Delsarte–Yudin bounds for 28 axes on ℝP³ with the Gaussian core exp(−6r²)

N = 28 undirected axes in ℝ⁴ act as classical particles. Two at an angle θ have the distance r = sin θ. (As unit quaternions they are orientations of a rigid body, and θ is half the rotation angle.) The energy E sums exp(−6r²) over all 378 pairs, and E₀ is its minimum.

Bounds are rounded outwards (lower ones down, upper ones up). Gaps come from the printed bounds.

With t = cos²θ, a pair has f(t) = exp(6t − 6). The zonal polynomials of ℝP³ are P₁ = (4t − 1)/3, P₂ = (16t² − 12t + 1)/5, P₃ = (64t³ − 80t² + 24t − 1)/7, P₄ = (256t⁴ − 448t³ + 240t² − 40t + 1)/9, … By the addition theorem, each structure factor S_k = 1 + (1/14) Σ_pairs P_k(t) is a sum of squares. For h = Σ c_k P_k,
E = 392 c₀ − 14 h(1) + Σ_pairs (f − h) + 14 Σ_(k≥1) c_k S_k,
so E₀ ≥ 392 c₀ − 14 h(1) if h ≤ f and c₁, c₂, … ≥ 0.

Where should h touch f? The uniform moments are ⟨t^j⟩ = 1/4, 1/8, 5/64, 7/128, … If S₁ to S_m vanished, a particle's 27 partners would have Σ t^j = 28⟨t^j⟩ − 1 = 6, 5/2, 19/16, 17/32, … up to j = m. Rule m, the Gauss or Radau quadrature for these sums, puts w partners at each root t of a polynomial. As f's derivatives are nonnegative, its Hermite interpolant there is an h ≤ f. Each has c_k ≥ 0, and proves E₀ ≥ 14 Σ w f. The last column is the rule's own 1 + Σ w P_(m+1)(t), which no real configuration can make negative. All entries are calculated from the unrounded t and w.
m | polynomial | t (w) | f(t) | lower bound | S_(m+1)
1 | 9t − 2 | 2/9 (27) | 0.009404 | 3.55 | −3.7
2 | t(12t − 5) | 0 (12.6), 5/12 (14.4) | 0.002479, 0.03020 | 6.52 | −1.3
3 | 72t² − 39t + 2 | 0.057 (16.57), 0.484 (10.43) | 0.003497, 0.04531 | 7.425 | 1.2
At m = 4, the rule has a root outside (0, 1). Rule 3 has S₅ = 3.1, S₆ = −1.2, S₇ = 1.5, S₈ = 1.2, S₉ = 1.5.

For an explicit h of degree 3, round the nodes to 0.05, 0.05, 0.5, 0.5 (doubled where h is tangent). Calculated unrounded and shown to 5 decimals, f's divided differences are
order 0: 0.00335, 0.00335, 0.04979, 0.04979
order 1: 0.02008, 0.1032, 0.29872
order 2: 0.18473, 0.43449
order 3: 0.55503
h = 0.00335 + 0.02008(t − 0.05) + 0.18473(t − 0.05)² + 0.55503(t − 0.05)²(t − 0.5)
= 0.00211 + 0.03074t − 0.14829t² + 0.55503t³
= 0.03462 + 0.1738 P₁ + 0.17047 P₂ + 0.06071 P₃.
Here f − h = (t − 0.05)²(t − 0.5)² f⁽⁴⁾(ξ)/24 ≥ 0, h(1) = 0.4396 and E₀ ≥ 7.41.

Rule 3 violates S₆ ≥ 0. Linear programs go further, with h ≤ f proved in interval arithmetic.
degree | k > 3 held at S_k ≈ 0 | nearest shells t (w) with w ≥ 0.01, uncertified | lower bound | next S_k ≤ −0.002 (k ≤ 16) | seconds
6 | 6 | 0 (5.15), 0.095 (11.99), 0.492 (9.86) | 7.482 | – | 0.05

The best of 1000 numerical descents has, numerically, 6 kinds of site (8 + 4 + 4 + 4 + 4 + 4), with t from 2×10⁻⁶ to 0.627. Its verified energy gives 7.482 ≤ E₀ ≤ 7.646. Relative to the upper bound, the gap is 54% at degree 1, 15% at 2, 2.9% at 3 and 2.1% at 6.

Of the remaining gap of 0.164, Σ (f − h) supplies 71.0% (all shares are uncertified, and from unrounded values). Here the trial's pairs are assigned to the relaxed optimum's nearest shell in t:
r | partners, relaxed | partners, trial | share of gap
0.713 | 9.86 | 9.71 | 53.9%
0.951 | 12.0 | 9.43 | 14.5%
1.000 | 5.15 | 7.86 | 2.6%
The S_k supply 29.0%. Forbidding P_k at degree 6 adds the last column to the relative gap. A 0 means zero within the solvers' tolerance.
k | c_k | relaxed S_k | trial S_k | share of gap | loss
1 | 0.171 | 0 | 0.00077 | 1.1% | 82%
2 | 0.165 | 0 | 0.0066 | 9.3% | 47%
3 | 0.0590 | 0 | 0.012 | 6.0% | 12%
4 | 0 | 1.4 | 1.6 | 0% | 0
5 | 0 | 2.4 | 1.8 | 0% | 0
6 | 0.00383 | 0 | 0.38 | 12.6% | 0.74%

No slack term can exceed the gap, so a ground state has every r ≥ 0.37 (by interval bounds on the last f − h; the trial's least is 0.611) and S₁ ≤ 0.164/(14c₁) ≤ 0.069.